Building Bazley's bound for ¹A′, ³A′ and ³A″ in He₂H³⁺ (triangle with sides R and 3R/2 at 60°, R = 1.25 bohr)

Two electrons move in the continuum around fixed nuclei: He(1) is a distance R from H and He(2) is 3R/2 from it, at an angle of 60°, where R = 1.25. In atomic units Ĥ = h₁ + h₂ + 1/r₁₂, with h = −∇²/2 − 2/r_He(1) − 1/r_H − 2/r_He(2). Energies omit the nuclear repulsion, 2/1.25 + 4/1.6536 + 2/1.875 ≈ 5.086. The point group is Cs, with He(1) at (0.75, 0, 0), H at (0.13, −1.08, 0) and He(2) at (−0.81, 0.54, 0). In each of the sectors ¹A′ (totally symmetric), ³A′ and ³A″ (transforming like z), the levels are E₀ ≤ E₁ ≤ …, with each multiplet counted once. Which configurations carry the lower bound on E₀?

Bounds are rounded outwards (lower ones down, upper ones up). Gaps and percentages come from the printed numbers.

The states of h below −0.61 are counted by the eigenvalues above 1 of its Birman–Schwinger kernel. Expanding that in 1950 Sturmians, with a bound on the rest, shows that eigenvalue number 30 is at most 0.962, so there are only 29: 19×a′ + 10×a″. Gaussian orbitals |i⟩ approximate those, and 8×a′ + 3×a″ more, marked °, allow for correlation. Bounds on their residuals prove h ≥ Σ eᵢ|i⟩⟨i| − 0.61(1 − P), where P projects on all 40. These are the main ones used below, with their radius about the centre of charge, their mean inverse distance from each kind of centre (which shows where they sit) and their e:

orbital | √⟨r²⟩ | ⟨1/r_He(1)⟩ | ⟨1/r_H⟩ | ⟨1/r_He(2)⟩ | e
1a′ | 1.01 | 1.58 | 0.82 | 1.04 | −4.226
2a′ | 1.23 | 1.12 | 0.64 | 1.68 | −3.451
3a′ | 1.50 | 0.86 | 1.23 | 0.59 | −2.440
1a″ | 1.68 | 0.70 | 0.60 | 0.63 | −2.060
4a′ | 2.3 | 0.64 | 0.53 | 0.51 | −1.702
5a′ | 2.0 | 0.70 | 0.54 | 0.71 | −1.593
2a″ | 2.4 | 0.51 | 0.47 | 0.55 | −1.354
7a′ | 2.8 | 0.48 | 0.39 | 0.55 | −1.345
4a″ | 3.5 | 0.38 | 0.35 | 0.35 | −1.054
10a′ | 4.3 | 0.35 | 0.32 | 0.31 | −0.913
10a″ | 6.0 | 0.23 | 0.22 | 0.22 | −0.636
20a′° | 2.9 | 0.80 | 0.61 | 0.65 | −0.468
26a′° | 2.8 | 0.85 | 0.50 | 1.33 | −0.170
13a″° | 3.1 | 0.78 | 0.54 | 0.64 | −0.114

Without repulsion a configuration has its bare energy, the sum of its e. A state with an electron outside P is only known to lie above −4.226 − 0.61 = −4.836, a ceiling on every bound from these orbitals. Bazley's projection restores part of the repulsion: by Cauchy–Schwarz, 1/r₁₂ is at least the operator that is (Q r₁₂ Q)⁻¹ on a set Q of configurations and 0 elsewhere, so that replacement lowers every level. A bound is set either by an eigenvalue of the matrix inside Q or by something left outside. Q starts from the lowest configuration. Each later step adds the lowest one outside if that holds the bound down, and otherwise the one that gains most at that step. The first few give a certificate: with their bare energies D on a diagonal and a rounded matrix M ≥ Q r₁₂ Q, completing squares in D + M⁻¹ − x leaves as many negative ones as there are eigenvalues below x. That is done with the exact M⁻¹ and shown rounded, without terms under 0.0005, and rounding M and x can leave it a little below the table's row for the same configurations. The conclusions use each table's last row, and not these short certificates.

¹A′ has 27·28/2 (a′⊗a′) + 13·14/2 (a″⊗a″) = 469 configurations. From above, 256 correlated Gaussians give −7.5280, which leaves 0.9240 to recover from bare (1a′)².

added to Q | its bare energy | bound set by | E₀ ≥ | recovered
(1a′)² | −4.226 − 4.226 = −8.452 | 1a′ 2a′ | −7.677 | 83.9%
1a′ 2a′ | −4.226 − 3.451 = −7.677 | Q's matrix | −7.664 | 85.3%
(2a′)² | −3.451 − 3.451 = −6.902 | Q's matrix | −7.638 | 88.1%
1a′ 4a′ | −4.226 − 1.702 = −5.928 | Q's matrix | −7.620 | 90.0%
1a′ 20a′° | −4.226 − 0.468 = −4.694 | Q's matrix | −7.614 | 90.7%
1a′ 10a′ | −4.226 − 0.913 = −5.139 | Q's matrix | −7.605 | 91.7%
(3a′)² | −2.440 − 2.440 = −4.880 | Q's matrix | −7.600 | 92.2%
all 469 |  | Q's matrix | −7.561 | 96.4%

For the first three, with x = −7.64:

rows of M | rows of M⁻¹, to four decimals | diagonal of D + M⁻¹ − x
1.270  −0.157  −0.341 | 0.8479  0.0823  0.1875 | 0.0359
−0.157  1.134  0.212 | 0.0823  0.9146  −0.1144 | 0.8776
−0.341  0.212  1.449 | 0.1875  −0.1144  0.7510 | 1.4890

The quadratic form is about 1.489(v₃ + 0.126v₁ − 0.077v₂)² + 0.869(v₂ + 0.111v₁)² + 0.0015v₁². Outside Q nothing is below 1a′ 3a′ at −6.666, so E₀ ≥ −7.64, against the table's −7.638.

³A′ has 27·26/2 (a′⊗a′) + 13·12/2 (a″⊗a″) = 429 configurations. From above, 256 correlated Gaussians give −7.0722, which leaves 0.6048 to recover from bare 1a′ 2a′.

added to Q | its bare energy | bound set by | E₀ ≥ | recovered
1a′ 2a′ | −4.226 − 3.451 = −7.677 | Q's matrix | −7.126 | 91.1%
2a′ 4a′ | −3.451 − 1.702 = −5.153 | Q's matrix | −7.116 | 92.8%
2a′ 5a′ | −3.451 − 1.593 = −5.044 | Q's matrix | −7.112 | 93.4%
2a′ 20a′° | −3.451 − 0.468 = −3.919 | Q's matrix | −7.108 | 94.1%
2a′ 10a′ | −3.451 − 0.913 = −4.364 | Q's matrix | −7.103 | 94.9%
1a′ 7a′ | −4.226 − 1.345 = −5.571 | Q's matrix | −7.100 | 95.4%
1a′ 26a′° | −4.226 − 0.170 = −4.396 | Q's matrix | −7.098 | 95.7%
all 429 |  | Q's matrix | −7.082 | 98.4%

For the first three, with x = −7.112:

rows of M | rows of M⁻¹, to four decimals | diagonal of D + M⁻¹ − x
1.815  −0.310  −0.206 | 0.5687  0.0694  0.0515 | 0.0037
−0.310  2.518  0.032 | 0.0694  0.4057  0.0006 | 2.3647
−0.206  0.032  2.232 | 0.0515  0.0006  0.4528 | 2.5208

The quadratic form is about 2.521(v₃ + 0.020v₁)² + 2.365(v₂ + 0.029v₁)² + 0.0006v₁². Outside Q nothing is below 1a′ 3a′ at −6.666, so E₀ ≥ −7.112.

³A″ has 27·13 (a′⊗a″) = 351 configurations. From above, 256 correlated Gaussians give −5.7098, which leaves 0.5762 to recover from bare 1a′ 1a″.

added to Q | its bare energy | bound set by | E₀ ≥ | recovered
1a′ 1a″ | −4.226 − 2.060 = −6.286 | Q's matrix | −5.766 | 90.2%
1a′ 4a″ | −4.226 − 1.054 = −5.280 | Q's matrix | −5.758 | 91.6%
1a″ 4a′ | −2.060 − 1.702 = −3.762 | Q's matrix | −5.752 | 92.7%
2a′ 2a″ | −3.451 − 1.354 = −4.805 | Q's matrix | −5.748 | 93.4%
1a′ 13a″° | −4.226 − 0.114 = −4.340 | Q's matrix | −5.745 | 93.9%
1a′ 10a″ | −4.226 − 0.636 = −4.862 | Q's matrix | −5.741 | 94.6%
1a″ 20a′° | −2.060 − 0.468 = −2.528 | Q's matrix | −5.739 | 94.9%
all 351 |  | Q's matrix | −5.720 | 98.2%

For the first three, with x = −5.753:

rows of M | rows of M⁻¹, to four decimals | diagonal of D + M⁻¹ − x
1.923  −0.412  −0.262 | 0.5403  0.0634  0.0495 | 0.0073
−0.412  3.454  0.076 | 0.0634  0.2971  −0.0022 | 0.7701
−0.262  0.076  2.761 | 0.0495  −0.0022  0.3669 | 2.3579

The quadratic form is about 2.358(v₃ + 0.021v₁ − 0.001v₂)² + 0.770(v₂ + 0.082v₁)² + 0.0011v₁². Outside Q nothing is below 1a′ 2a″ at −5.580, so E₀ ≥ −5.753, against the table's −5.752.

Taking out of the full Q every configuration with an orbital of one symmetry lowers the bounds by:

orbitals | ¹A′ | ³A′ | ³A″
a′ | 0.891 (to bare (1a′)²) | 0.595 (to bare 1a′ 2a′) | 0.566 (to bare 1a′ 1a″)
a″ | 0.009 | 0.001 | 0.566 (to bare 1a′ 1a″)

The full bounds took 32 s. In the vector that attains each (uncertified), the slack comes from the projected repulsion and from replacing h by e. Those two parts reach from the unrounded bound up to that vector's own true energy, and so need not add up to the gap to the Gaussians' upper bound. That gap is also given relative to the ionization energy (the ion's ground energy, from a separate trial function, less this level's upper bound: −4.225 + 7.528 = 3.303 for ¹A′, −4.225 + 7.072 = 2.847 for ³A′, −4.225 + 5.709 = 1.484 for ³A″).

sector | leading weights | true − projected repulsion | ⟨h₁ + h₂⟩ − bare | gap
¹A′ | (1a′)² 0.945, (2a′)² 0.025, 1a′ 2a′ 0.019 | 0.8424 − 0.8091 = 0.0333 | 0.0045 | 0.0330 (1.0%)
³A′ | 1a′ 2a′ 0.995, 2a′ 4a′ 0.0014, 1a′ 7a′ 0.00070 | 0.5888 − 0.5835 = 0.0053 | 0.0045 | 0.0098 (0.34%)
³A″ | 1a′ 1a″ 0.979, 1a′ 4a″ 0.012, 2a′ 2a″ 0.0023 | 0.5470 − 0.5400 = 0.0070 | 0.0039 | 0.0102 (0.69%)